Relaxation rate of a birth–death process with saturable gain

A count n = 0, 1, 2, … rises by one at rate b(n) = 16(n + 1)/(n + 4) (saturable gain) and falls by one at rate d(n) = 6n (decay). Bound the generator's gap Δ, with no cut-off on n.

Bounds are rounded outwards (lower ones down, upper ones up). Percentages come from the printed bounds.

For any observable f, the differences f(n+1) − f(n) decay under a tridiagonal matrix whose row n is −d(n), a(n) = b(n) + d(n+1), −b(n+1). Constants drop out, so its lowest level is Δ. A positive trial vector with successive ratios v(n) gives Chen's Barta-type bound Δ ≥ inf κ(n), κ = a(n) − d(n)/v(n−1) − b(n+1)v(n).
With v = 1, κ = (6n² + 54n + 72)/[(n + 4)(n + 5)], and runs 3.6, 4.4, 34/7, 36/7, 16/3, 82/15, …. Its least value is at n = 0, so Δ ≥ 18/5.

From π(n+1)/π(n) = b(n)/d(n+1), the equilibrium π runs 0.44, 0.29, 0.16, 0.070, 0.027, 0.0088, 0.0026, …, with median 1. Hardy's inequality gives Δ ≥ 1/(4B), where B is the largest product of a tail's probability and the resistance Σ1/(πb) between it and the median. From the unrounded π, the largest on each side are 1/b(0) = 1/4 for n = 0 and 0.109 × 1.33 for n ≥ 3. So Δ ≥ 1/(4 × 0.25) ≥ 1.00.

To force κ ≥ x, take p(n) = b(n+1)v(n) from the pivots p(n) = a(n) − x − b(n)d(n)/p(n−1):
n | b | d | a | p at x = 4.3, rounded down | at 4.4, up
0 | 4 | 0 | 10 | 5.7 | 5.6
1 | 6.4 | 6 | 18.4 | 7.36 | 7.15
2 | 8 | 12 | 26 | 8.65 | 8.18
3 | 64/7 | 18 | 232/7 | 9.81 | 8.63
4 | 10 | 24 | 40 | 11.2 | 7.8
5 | 32/3 | 30 | 140/3 | – | 1.25
6 | 11.2 | 36 | 53.2 | – | −273
As p(4) ≥ b(5), continue with v = 1. Then κ(5 + j) − 4.3 ≥ (17j² + 323j + 1050)/[10(j + 9)(j + 10)] ≥ 0, so Δ ≥ 4.3. The pivot −273 shows that a finite block has a level at or below 4.4, so Δ ≤ 4.4.

The same two tests, with x optimized:
pivots kept | tail v | Δ ≥ | Δ ≤ | width over the best upper bound | seconds
2 | 1 | 3.99 | 6.72 | 63% | 0.09
3 | 1 | 4.19 | 5.40 | 28% | 0.1
5 | 1 | 4.320 | 4.52 | 4.6% | 0.1
7 | 1 | 4.3361 | 4.358 | 0.50% | 0.1
9 | 1 | 4.33726 | 4.3388 | 0.036% | 0.1
10 | 1 | 4.33731 | 4.33764 | 0.0076% | 0.1
12 | 1 | 4.33732 | 4.33734 | <0.001% | 0.09

So 4.33732 ≤ Δ ≤ 4.33734, a width of under 0.001% of the upper bound. Hardy reaches 23% of that bound, and v = 1 reaches 83%. The test function n has ⟨b⟩/Var n ≈ 5.93/1.36, about 1.01 times that bound (uncertified).